Counting the levels of NeH¹⁰⁺ under −2 at R = 3

An electron in ℝ³ has H = −½Δ − 10/r_A − 1/r_B in atomic units, with A and B fixed 3 apart. How many states, not counting spin, lie below E = −2?

Intervals for energies are rounded outwards (lower ends down, upper ends up). The percentage comes from the printed numbers.

The united atom, of charge 11, has n < 11/2 there, or 1 + 4 + 9 + 16 + 25 = 55 states. The classical phase space holds 52.2. None of this is a proof.

With ξ = (r_A+r_B)/3, η = (r_B−r_A)/3 and axial angular momentum ±m, 2r_Ar_B(H + 2) splits into
X = −∂(ξ²−1)∂ + m²/(ξ²−1) + 9(ξ²−1) − 33ξ and Y = −∂(1−η²)∂ + m²/(1−η²) + 9(1−η²) − 27η.
Its positive prefactor keeps the number of negative directions, so each pair of eigenvalues with αᵢ + βⱼ < 0 is one level under −2, whose united-atom name has l = j+m and n = i+l+1. On Laguerre and Legendre series X and Y are diagonal plus squares. Dropping all squares gives αᵢ ≥ 6(2i+m+1) − m²/4 − 57.75 and βⱼ ≥ l(l+1) − 27. Keeping the squares among the first N and L coefficients raises these floors, and setting the other coefficients to zero gives ceilings. That brackets the number of levels at each m:
N | L | m=0 | m=1 | m=2 | m=3 | m=4 | m≥5 | states | time
0 | 0 | 0–44 | 0–33 | 0–23 | 0–15 | 0–10 | 0–6 | 0–218 | 1 ms
2 | 3 | 5–37 | 5–26 | 3–17 | 3–8 | 1–3 | 0 | 29–145 | 9 ms
3 | 5 | 10–28 | 9–15 | 6–8 | 3 | 1 | 0 | 48–82 | 10 ms
4 | 7 | 14–18 | 10–11 | 6 | 3 | 1 | 0 | 54–60 | 20 ms
5 | 9 | 15–16 | 10 | 6 | 3 | 1 | 0 | 55–56 | 20 ms
6 | 12 | 15 | 10 | 6 | 3 | 1 | 0 | 55 | 30 ms

Here are the eigenvalues, each certified to a unit in its last place, and the last β with which each α has a negative sum. All of them grow with m, so the first empty m ends the list.
m = 0: α = −35.2, −27.7, −16.8, −2.5, 14.3, 33.4, …; β = −18.2, −1.6, 12.3, 22.6, 29.3, 37.5, …. −35.2 pairs up to 29.3 (1sσ to 5gσ); −27.7 pairs up to 22.6 (2sσ to 5fσ); −16.8 pairs up to 12.3 (3sσ to 5dσ); −2.5 pairs up to −1.6 (4sσ, 5pσ); 14.3 pairs up to −18.2 (5sσ).
m = 1: α = −33.8, −23.5, −10.6, 5.1, 23.2, …; β = −9.1, 6.2, 18.7, 28.3, 37.4, …. −33.8 pairs up to 28.3 (2pπ to 5gπ); −23.5 pairs up to 18.7 (3pπ to 5fπ); −10.6 pairs up to 6.2 (4pπ, 5dπ); 5.1 pairs up to −9.1 (5pπ).
m = 2: α = −31.7, −19.3, −4.6, 12.5, …; β = 0.4, 14.7, 26.4, 36.9, …. −31.7 pairs up to 26.4 (3dδ to 5gδ); −19.3 pairs up to 14.7 (4dδ, 5fδ); −4.6 pairs up to 0.4 (5dδ).
m = 3: α = −29.2, −15.0, 1.3, …; β = 10.4, 24.0, 36.1, …. −29.2 pairs up to 24.0 (4fφ, 5gφ); −15.0 pairs up to 10.4 (5fφ).
m = 4: α = −26.3, −10.5, …; β = 21.3, 34.9, …. −26.3 pairs up to 21.3 (5gγ).
m = 5: α = −23.2, …; β = 33.3, …. No sum is negative.
That makes exactly 15 + 2×(10 + 6 + 3 + 1) = 55 states.

The last level in is 5sσ, in [−2.17, −2.16], and the first out is 6gσ, in [−1.86, −1.85]. Phase space was 5.1% too low.

At R = 1.5, X's last terms become 2.25(ξ²−1) − 16.5ξ, and Y's 2.25(1−η²) − 13.5η.
m = 0: α = −27.3, −19.3, −13.3, −5.4, 4.8, 16.9, …; β = −8.1, 2.0, 9.7, 15.3, 22.3, 31.9, …. −27.3 pairs up to 22.3 (1sσ to 5gσ); −19.3 pairs up to 15.3 (2sσ to 5fσ); −13.3 pairs up to 9.7 (3sσ to 5dσ); −5.4 pairs up to 2.0 (4sσ, 5pσ); 4.8 pairs up to −8.1 (5sσ).
m = 1: α = −27.1, −18.5, −10.5, −1.1, 10.2, …; β = −2.4, 6.9, 14.4, 22.2, 31.9, …. −27.1 pairs up to 22.2 (2pπ to 5gπ); −18.5 pairs up to 14.4 (3pπ to 5fπ); −10.5 pairs up to 6.9 (4pπ, 5dπ); −1.1 pairs up to −2.4 (5pπ).
m = 2: α = −26.7, −17.2, −7.7, 3.0, …; β = 4.1, 13.1, 21.8, 31.7, …. −26.7 pairs up to 21.8 (3dδ to 5gδ); −17.2 pairs up to 13.1 (4dδ, 5fδ); −7.7 pairs up to 4.1 (5dδ).
m = 3: α = −26.1, −15.7, −5.0, …; β = 11.5, 21.2, 31.5, …. −26.1 pairs up to 21.2 (4fφ, 5gφ); −15.7 pairs up to 11.5 (5fφ).
m = 4: α = −25.2, −14.0, …; β = 20.4, 31.3, …. −25.2 pairs up to 20.4 (5gγ).
m = 5: α = −24.2, …; β = 30.9, …. No sum is negative.
That makes exactly 15 + 2×(10 + 6 + 3 + 1) = 55 states.

At R = 6, X's last terms become 36(ξ²−1) − 66ξ, and Y's 36(1−η²) − 54η.
m = 0: α = −59.7, −42.6, −20.4, 5.5, 34.5, 66.4, …; β = −38.9, −10.1, 15.5, 37.2, 53.1, 59.1, 68.1, …. −59.7 pairs up to 59.1 (1sσ to 6hσ); −42.6 pairs up to 37.2 (2sσ to 5fσ); −20.4 pairs up to 15.5 (3sσ to 5dσ); 5.5 pairs up to −10.1 (4sσ, 5pσ); 34.5 pairs up to −38.9 (5sσ).
m = 1: α = −52.6, −32.6, −8.4, 19.2, 49.7, …; β = −23.6, 3.7, 27.5, 46.8, 59.5, …. −52.6 pairs up to 46.8 (2pπ to 5gπ); −32.6 pairs up to 27.5 (3pπ to 5fπ); −8.4 pairs up to 3.7 (4pπ, 5dπ); 19.2 pairs up to −23.6 (5pπ).
m = 2: α = −45.1, −22.6, 3.5, 32.7, …; β = −8.1, 17.7, 39.6, 56.8, …. −45.1 pairs up to 39.6 (3dδ to 5gδ); −22.6 pairs up to 17.7 (4dδ, 5fδ); 3.5 pairs up to −8.1 (5dδ).
m = 3: α = −37.1, −12.5, 15.4, …; β = 7.7, 31.9, 52.2, …. −37.1 pairs up to 31.9 (4fφ, 5gφ); −12.5 pairs up to 7.7 (5fφ).
m = 4: α = −28.9, −2.3, …; β = 23.9, 46.7, …. −28.9 pairs up to 23.9 (5gγ).
m = 5: α = −20.5, …; β = 40.6, …. No sum is negative.
That makes exactly 16 + 2×(10 + 6 + 3 + 1) = 56 states. From R = 3, the list gains 6hσ.